The anatomy of a DQG certificate for NiB, (13e, 10o)

The bond length is set to 1.66 Å. H is the Coulomb Hamiltonian of 13 electrons in the 10 natural orbitals of a ²A₁ CASSCF/cc-pVDZ solution, with 10 inner orbitals (6 a₁, 2 b₁, 2 b₂) kept full. This finite model is defined by its integrals in double precision, and its lower bounds say nothing about the continuum.

Orbitals (C2v labels; main atomic weights):
1 (a₁), 2 (a₂): Ni 3dδ
3 (a₁): σ; B 2s 85%
4 (a₁): σ; Ni 3d 79%, B 2p 12%
5 (b₁), 6 (b₂): π; Ni 3d 80%, B 2p 19%
7 (a₁): σ; Ni 4s 58%, B 2p 28%
8 (b₁), 9 (b₂): π*; B 2p 72%, Ni 3d 18%, non-valence 10%
10 (a₁): σ*; B 2p 49%, Ni 4s 28%

The determinant Φ with occupations |2222221000⟩ and unpaired spins up lies at −1531.2268 hartree. E is H's lowest doublet eigenvalue, in millihartree (mEh) from there, and −E will be called the correlation energy. Which spin and symmetry blocks of the D, Q and G conditions carry the lower bound, and which squares hold its slack?

Energy bounds are rounded outwards (lower ones down, upper ones up). The gaps and percentages that follow come from the printed numbers, except the channels' shares in Φ and Ψ, which are rounded to add up to 100%.

⟨H⟩ is linear in the one- and two-electron density matrices (the moments), so its minimum under conditions that every state obeys is a lower bound, here certified in interval arithmetic. The minimizing moments are called the optimum. With annihilators a, occupations n = a†a and their total N, ⟨B†B⟩ ≥ 0 for any linear combination B of monomials aa (D), a†a† (Q) or a†a (G). For aaa (T1) or a†aa (T2), the three-electron terms cancel in ⟨B†B + BB†⟩ ≥ 0. T2′ is ⟨B†B + CC†⟩ ≥ 0, where C is of type a†aa and B adds single annihilators to it. The moments are averaged over the doublet (Φ's and Ψ's below, too), and obey the sum rules ⟨S²⟩ = 3/4 and ⟨X(N − 13)⟩ = 0 for X = 1 or a†a. So the 13 electrons form 24 singlet and 54 triplet pairs, and the 7 holes 15/2 and 27/2. The singlet operators are P(p,q) = (a_p↑a_q↓ + a_q↑a_p↓)/√2, P(p,p) = a_p↑a_p↓ and C(p,q) = (a†_p↑a_q↑ + a†_p↓a_q↓)/√2, and the triplets are represented by R(p,q) = a_p↑a_q↑ and M(p,q) = a†_p↑a_q↓. Each condition thus splits into a singlet and a triplet channel, which are matrices with a row for each operator.

Full CI (3,526 ²A₁ functions) gives a state Ψ with the leading weights |2222221000⟩ 0.830, |2222111110⟩ 0.027, |2222021200⟩ 0.020, |2222201020⟩ 0.020, |2221121101⟩ 0.020, |2221211011⟩ 0.020 and occupations 1.996, 1.996, 1.970, 1.909, 1.879, 1.879, 1.011, 0.132, 0.132, 0.097. Another doublet lies only about 65 mEh higher, so an optimum may resemble a mixture of states more than Ψ. Ψ proves E ≤ −260.69 and is numerically exact, so a lower bound's gap to that is its own slack. DQG gives E ≥ −301.8 in 0.7 s, a gap of 41.11 mEh, or 16% of the correlation energy.

The multipliers found write H − L = Σ w B†B, with L the bound and w ≥ 0 in mEh, up to the sum rules and the spin average. So in Φ the squares add up to −L = 301.8 mEh. These are the largest, with the leading terms of each normalized B (all such details are uncertified).
block | terms of B that annihilate Φ | its other terms | w | ⟨B†B⟩ in Φ | product
G singlet A₁ | 0.41 C(5,8) − 0.41 C(6,9) + 0.41 C(4,10) + … | −0.34 C(3,3) − 0.24 C(7,7) + 0.21 C(8,5) − 0.21 C(9,6) + 0.18 C(10,4) + … | 1821 | 0.13 | 237
Q singlet A₁ | 0.89 P†(3,3) − 0.16 P†(3,7) + 0.15 P†(3,4) + … | 0.13 P†(8,8) + 0.13 P†(9,9) + 0.10 P†(10,10) + 0.09 P†(7,10) | 411 | 0.048 | 19.7
G triplet A₁ | 0.71 M(3,3) + 0.40 M(5,8) − 0.40 M(6,9) + … | −0.09 M(8,5) + 0.09 M(9,6) + 0.05 M(7,7) − 0.05 M(10,4) + 0.05 M(10,3) + … | 398 | 0.024 | 9.55
That is 88% of the sum.

In Ψ they add up to the gap, and the bound would be exact if every B annihilated Ψ. These are the largest there.
block | terms of B that annihilate Φ | its other terms | w | ⟨B†B⟩ in Ψ | product
G singlet A₁ | 0.41 C(5,8) − 0.41 C(6,9) + 0.41 C(4,10) + … | −0.34 C(3,3) − 0.24 C(7,7) + 0.21 C(8,5) − 0.21 C(9,6) + 0.18 C(10,4) + … | 1821 | 0.0043 | 7.83
Q singlet A₁ | 0.89 P†(3,3) − 0.16 P†(3,7) + 0.15 P†(3,4) + … | 0.13 P†(8,8) + 0.13 P†(9,9) + 0.10 P†(10,10) + 0.09 P†(7,10) | 411 | 0.0070 | 2.88
G singlet A₁ | 0.65 C(3,10) + 0.35 C(3,7) − 0.34 C(3,4) + … | 0.12 C(4,4) − 0.08 C(3,3) + 0.08 C(7,3) − 0.07 C(10,7) + 0.07 C(10,3) + … | 146 | 0.018 | 2.63
G singlet A₁ | 0.56 C(7,10) + 0.45 C(3,10) − 0.20 C(3,7) + … | −0.52 C(7,7) + 0.15 C(4,4) + 0.10 C(10,7) + 0.10 C(3,3) + … | 244 | 0.010 | 2.44
That is 38% of the sum.

Each channel's share of those two sums, over all its squares before rounding, and the bound without it:
channel | rows | in Φ | in Ψ | E ≥ without it | factor on the gap
D singlet | 55 | 2% | 3% | −304.4 | ×1.06
D triplet | 45 | < 1% | < 1% | −301.8 | ×1.00
Q singlet | 55 | 9% | 16% | −363.0 | ×2.49
Q triplet | 45 | 2% | 5% | −311.6 | ×1.24
G singlet | 100 | 81% | 57% | −2332 | ×50.4
G triplet | 100 | 6% | 19% | −323.6 | ×1.53

Without the G singlet, the optimum violates G, for example on orbitals 5, 6 [π] and 8, 9 [π*]. Take B₁ = a†₈↓a₅↓, B₂ = a†₅↑a₈↑ and B₃ = a†₆↓a₉↓.
rounded mean of | Ψ | optimum
B₁†B₁ = n₅↓(1−n₈↓) = n₅↓ − n₅↓n₈↓ | 0.931 | 0.520
B₂†B₂ = (1−n₅↑)n₈↑ = n₈↑ − n₅↑n₈↑ | 0.058 | 0.300
B₃†B₃ = (1−n₆↓)n₉↓ = n₉↓ − n₆↓n₉↓ | 0.058 | 0.300
B₁†B₂ = a†₅↓a₈↓a†₅↑a₈↑ = a†₅↑a†₅↓a₈↓a₈↑ | −0.145 | −0.387
B₁†B₃ = a†₅↓a₈↓a†₆↓a₉↓ = a†₅↓a†₆↓a₉↓a₈↓ | 0.066 | 0.387
B₂†B₃ = a†₈↑a₅↑a†₆↓a₉↓ = −a†₆↓a†₈↑a₉↓a₅↑ | −0.032 | 0.030
For B = B₁ + B₂ − B₃, the last column gives ⟨B†B⟩ = 0.520 + 0.300 + 0.300 − 2×0.387 − 2×0.387 − 2×0.030 = −0.488, against 0.689 in Ψ.

Without the Q singlet, the optimum violates Q, for example on orbital 1 [Ni 3dδ]. For B = a†₁↑a†₁↓, B†B = (1−n₁↑)(1−n₁↓) = 1 − n₁↑ − n₁↓ + n₁↑n₁↓ has the mean 0.001 in Ψ, but −0.081 in that optimum.

Without the G triplet, the optimum violates G, for example on orbital 3 [σ]. For B = a†₃↑a₃↓, B†B = (1−n₃↑)n₃↓ = n₃↓ − n₃↑n₃↓ has the mean 0.004 in Ψ, but −0.046 in that optimum.

Without the Q triplet, the optimum violates Q, for example on orbitals 1, 2 [Ni 3dδ]. For B = a†₁↑a†₂↑, B†B = (1−n₁↑)(1−n₂↑) = 1 − n₁↑ − n₂↑ + n₁↑n₂↑ has the mean 0.001 in Ψ, but −0.026 in that optimum.

Without the D singlet, the optimum violates D, for example on orbitals 7 [σ] and 10 [σ*]. Take B₁ = a₇↓a₇↑ and B₂ = a₁₀↓a₁₀↑.
rounded mean of | Ψ | optimum
B₁†B₁ = n₇↑n₇↓ | 0.011 | 0.103
B₂†B₂ = n₁₀↑n₁₀↓ | 0.017 | 0.031
B₁†B₂ = a†₇↑a†₇↓a₁₀↓a₁₀↑ | 0.000 | −0.073
In the last column the cross term's size exceeds the Cauchy–Schwarz limit √(0.103×0.031) = 0.057. For B = B₁ + 2B₂, ⟨B†B⟩ = 0.103 + 4×0.031 − 4×0.073 = −0.065, against 0.079 in Ψ.

Dropping a single symmetry block of G gives these lower bounds, and factors on the gap.
symmetry | rows | singlet | triplet
A₁ | 34 | −2326 (×50.2) | −321.8 (×1.49)
A₂ | 18 | −308.2 (×1.16) | −302.1 (×1.01)
B₁ | 24 | −308.5 (×1.16) | −302.3 (×1.01)
B₂ | 24 | −308.5 (×1.16) | −302.3 (×1.01)

Adding three-index channels to DQG, one at a time:
added | rows | E ≥ | gap closed | seconds
T1 doublet | 330 | −289.1 | 31% | 1.4
T1 quartet | 120 | −299.7 | 5.1% | 0.9
T2′ doublet | 1010 | −266.29 | 86% | 9.7
T2′ quartet | 450 | −290.1 | 28% | 1.7
all four | 1910 | −266.29 | 86% | 14